Rotational levels of ⁶⁹Ga⁷⁹Br up to J = 80

For the ¹Σ⁺ state of ⁶⁹Ga⁷⁹Br, let ρ = r/(2.372 Å) > 0 be the scaled bond length and z = 1 − 1/ρ. At rotational quantum number J, in cm⁻¹,

H_J = 0.08144(−d²/dρ² + J(J + 1)/ρ²) + V, V = 228300z² − 239000z³ − 151000z⁴ − 1445000z⁵ + 16000000z⁶.

The constant B = 0.08144 belongs to the reduced mass 36.792 u. V was fitted to CCSD(T)/def2-TZVPP energies from 2.18 to 2.72 Å (rms error 0.9 cm⁻¹ about its unrounded minimum) and made to keep a single well outside that range; the rounded numbers define H_J.

Bound the lowest eigenvalue E(J) for J ≤ 80, and the rotational constant B₀ = 0.08144⟨1/ρ²⟩ of the J = 0 state. All claims are about this model, not about experiment.

Bounds, including the coefficients of linear ones, the range of B₀'s percentage change and any figure marked "at least", are rounded outwards (lower ones down, upper ones up). Gaps and percentages come from the printed numbers.

By Sturm's theorem V ≥ 188350z² for all z < 1. The right side is Kratzer's potential, 188350/ρ² − 376700/ρ + 188350. Its 1/ρ² term joins the centrifugal one, leaving a Coulomb problem at any J. With g = 188350/0.08144 = 2312745.58 and n = ½ + √(g + (J + ½)²),

E(J) ≥ 188350·(1 − g/n²).

At J = 0, n = 1521.271459 and E ≥ 123.8; at J = 80, n = 1523.400466 and E ≥ 649.5. The curve 189000(z − 0.0004)² − 1, also under V and with its own g = 2320726.92, gives a lower bound β on the next level when n is raised by 1.

Trial functions ρ^p exp(−bρ) have rational moments. For J = 0 take p = 1671.8 and b = 1670, so that (3343.6 − k)⟨zᵏ⁺¹⟩ = (3.6 − 2k)⟨zᵏ⟩ + k⟨zᵏ⁻¹⟩ and ⟨z⟩ = 0.00108, ⟨z²⟩ = 0.000299684, ⟨z³⟩ = 6.085×10⁻⁷, ⟨z⁴⟩ = 2.69×10⁻⁷, ⟨z⁵⟩ = 3.75×10⁻¹⁰ and ⟨z⁶⟩ = 4.02×10⁻¹⁰. The kinetic energy is 0.08144·1670²/3342.6 = 67.9495 and ⟨V⟩ = 68.4178 − 0.1454 − 0.0406 − 0.0005 + 0.0064. The sum ε, rounded up below, is an upper bound, and with the variance σ² Temple's lower bound is ε − σ²/(β − ε).

J | Kratzer's bound | p | b | ε | σ² | β | Temple's bound
0 | 123.8 | 1671.8 | 1670 | 136.188 | 9.59 | 370.3 | 136.146
20 | 157.9 | 1672.04 | 1670 | 170.324 | 9.55 | 404.4 | 170.282
40 | 257.1 | 1672.8 | 1670 | 269.425 | 9.49 | 503.3 | 269.383
60 | 421.1 | 1671 | 1667 | 433.319 | 9.50 | 666.8 | 433.278
80 | 649.5 | 1668.66 | 1663 | 661.725 | 9.51 | 894.6 | 661.684

At J = 80 the gap between the bounds, relative to the rotational energy 525.5, is 2.3% with Kratzer's curve (200 ms) and 0.0078% with Temple's (70 ms, given β). Mixing in the powers ρ^(p−2) to ρ^(p+2) gives [661.713158, 661.713168], or 1.9×10⁻⁶% (5 ms, given β, p and b), and with ρ^(p−4) to ρ^(p+4) the gap is 1.9×10⁻⁷% (7 ms). Those nine functions give 136.175508 ≤ E(0) ≤ 136.175509, 170.312135 ≤ E(20) ≤ 170.312136, 269.412744 ≤ E(40) ≤ 269.412745, 433.307075 ≤ E(60) ≤ 433.307076 and 661.713166 ≤ E(80) ≤ 661.713167.

H_J is linear in λ = J(J + 1), so E is a minimum of linear functions and concave in λ. It lies above the chord from λ = 0 to 6480, and below the line given by the J = 0 trial function, whose ⟨1/ρ²⟩ is 3340²/(3343.6·3342.6). For all 81 values of J at once,

136.175 + 0.0811014λ ≤ E(J) ≤ 136.188 + 0.0812891λ.

At J = 40 (λ = 1640) this reads 269.181296 ≤ E ≤ 269.502124. The chord loses 0.23 there, against 12 for Kratzer's curve.

B₀ is the slope at λ = 0, so it lies between the slopes of the chords on either side. The operator is just as well defined for the unphysical λ = ±¼. Thirteen functions give E ≥ 136.1551858518 at λ = −¼, E ≤ 136.1755083271 at 0 and E ≥ 136.1958307985 at ¼, so 0.081289885 ≤ B₀ ≤ 0.081289902. Zero-point motion thus changes the rotational constant of ⁶⁹Ga⁷⁹Br by −0.1844% to −0.1843%. Dunham's first-order estimate, with ω = 2√(0.08144·228300) and a₁ = −239000/228300 − 2, is B + 3B²(1 + a₁)/ω = 0.081290657, too high by at least 7.5×10⁻⁷.

Concavity also makes the rigid rotor E(0) + B₀λ an upper bound. Its certified excess, beside the usual centrifugal estimate (0.08144²/228300)λ², is:

J | excess | estimate
20 | [0.0051237, 0.0051329] | 0.00512470
40 | [0.078174, 0.078205] | 0.0781371
60 | [0.389411, 0.389476] | 0.389163
80 | [1.22079, 1.22091] | 1.219887

At J = 80 the estimate is too low by at least 0.00090.

Gaps and ratios use the printed bounds unless stated. Intermediate decimals and uncertified values are each rounded from full precision.